Electron capture from hydrogen (n = 3) into F⁸⁺ (n = 19)

An electron in ℝ³ has H = −½Δ − 9/r_A − 1/r_B in atomic units, with A and B fixed R apart. In ξ = (r_A+r_B)/R and η = (r_B−r_A)/R, the level 19xδ of FH⁹⁺ has axial angular momentum m = 2, no node in ξ and 16 nodes in η, and 20yδ has one more in η (the names are those of the united atom). How close do their energies E come for 115 ≤ R ≤ 150?

Bounds are rounded outwards (lower ones down, upper ones up). Percentages and the tables' bounds on the gap come from the printed numbers.

A's n = 19 parabolic state with n₁ = 0, n₂ = 16 has E ≈ −0.1122 − 1/R − 152/(3R²) − 2621/R³, and B's n = 3 state with n₂ = 0 has E ≈ −1/18 − 9/R + 324/R³. To order 1/R these uncertified curves meet at 8/(184/3249) = 141, and with all their terms at 131. Their combinations have 16 + 0 = 16 or 17 nodes in η.

With E = −2p²/R², 2r_Ar_B(H−E) is the sum of X = −∂(ξ²−1)∂ + 4/(ξ²−1) + p²(ξ²−1) − 10Rξ on ξ > 1 and Y = −∂(1−η²)∂ + 4/(1−η²) + p²(1−η²) − 8Rη on |η| < 1. Both levels use X's lowest eigenvalue α, with Y's 17th or 18th β. Those never coincide, so 19xδ and 20yδ can't cross. As α + β grows with p and vanishes at a level, the level is above a trial energy exactly when α + β > 0 there. On Laguerre and Legendre series, X and Y are diagonal plus a sum of squares. Dropping the squares beyond a cut gives exact floors under α and β, and zeroing the coefficients beyond it gives ceilings.
At R = 129.6965 and p = 32.4241, 19xδ has α ≤ −1169.506 and β ≤ 1169.503, so α + β ≤ −0.003, and 20yδ has α ≥ −1169.507 and β ≥ 1169.508, so α + β ≥ 0.001. In Y, 1051(1−η²) − 1038η crests at η = −0.49 with the value 1307.3, 137.8 above 19xδ's β ≈ 1169.5, so the electron has to tunnel from B to A.

At 129.6965, cuts at N Laguerre and L Legendre terms give:
N | L | 19xδ | 20yδ | apart by at least | time
4 | 42 | [−0.170, −0.124] | [−0.153, −0.120] | overlap | 30 ms
4 | 46 | [−0.1271, −0.1249] | [−0.1251, −0.1243] | overlap | 30 ms
4 | 50 | [−0.12510, −0.12499] | [−0.12509, −0.12498] | overlap | 40 ms
5 | 54 | [−0.1250015, −0.1250004] | [−0.1250003, −0.1249992] | 0.0000001 | 40 ms
6 | 58 | [−0.12500055, −0.12500053] | [−0.12499935, −0.12499933] | 0.00000118 | 40 ms
7 | 58 | [−0.12500054, −0.12500053] | [−0.12499934, −0.12499933] | 0.00000119 | 40 ms

From 115 to 150 the two trade places. The last column has each one's probability (uncertified) of being on B's side of the crest in Y's potential.
R | 19xδ | 20yδ | gap ≤ | on B
115 | [−0.1340, −0.1339] | [−0.1282, −0.1281] | 0.0059 | >0.99, <0.01
129.69 | [−0.1250036, −0.1250035] | [−0.1250010, −0.1250009] | 2.7×10⁻⁶ | 0.94, 0.06
129.694 | [−0.1250016, −0.1250015] | [−0.1250001, −0.1250000] | 1.6×10⁻⁶ | 0.79, 0.21
129.6965 | [−0.125000538, −0.125000537] | [−0.124999333, −0.124999332] | 1.21×10⁻⁶ | 0.47, 0.53
129.699 | [−0.1249999, −0.1249998] | [−0.1249983, −0.1249982] | 1.7×10⁻⁶ | 0.18, 0.82
129.705 | [−0.1249987, −0.1249986] | [−0.1249953, −0.1249952] | 3.5×10⁻⁶ | 0.03, 0.97
150 | [−0.1224, −0.1223] | [−0.1156, −0.1155] | 0.0069 | <0.01, >0.99

A table says nothing between its rows, but the product RE falls as R grows, by the virial theorem. So on a stretch [x, y] the gap is at least (y × 20yδ's floor at y − x × 19xδ's ceiling at x)/y. For instance,
on [142.5, 150], (142.5×0.1231 − 150×0.1156)/150 ≥ 0.00134;
on [137.8, 142.5], (137.8×0.1237 − 142.5×0.1188)/142.5 ≥ 0.000820;
on [134.8, 137.8], (134.8×0.1241 − 137.8×0.121)/137.8 ≥ 0.000398;
on [129.69711, 129.69783], (129.69711×0.12500033 − 129.69783×0.12499881)/129.69783 ≥ 8.26×10⁻⁷;
on [129.69646, 129.69711], (129.69646×0.12500055 − 129.69711×0.12499911)/129.69711 ≥ 8.13×10⁻⁷;
on [129.69581, 129.69646], (129.69581×0.12500078 − 129.69646×0.12499935)/129.69646 ≥ 8.03×10⁻⁷;
on [116.5, 121.8], (116.5×0.1329 − 121.8×0.1265)/121.8 ≥ 0.000616;
on [115, 116.5], (115×0.1339 − 116.5×0.1278)/116.5 ≥ 0.00437.
46 stretches prove a gap of at least 7.00×10⁻⁷, 65 stretches (3.4 s) prove 1.10×10⁻⁶, and 101 stretches (5.4 s) prove 1.18×10⁻⁶. So the least gap is in [1.18×10⁻⁶, 1.21×10⁻⁶], which fixes it to 2.5%; its top end is 0.0022% of hydrogen's n = 3 binding energy.

The slopes of the two series differ by 8/R² − 101/R³ − 8834/R⁴ = 0.000396 at R = 130. With that, Landau–Zener theory (no bound) gives even odds of capture in one passage at the radial speed π(1.21×10⁻⁶)²/(2 ln 2 × 0.000396) = 8.4×10⁻⁹.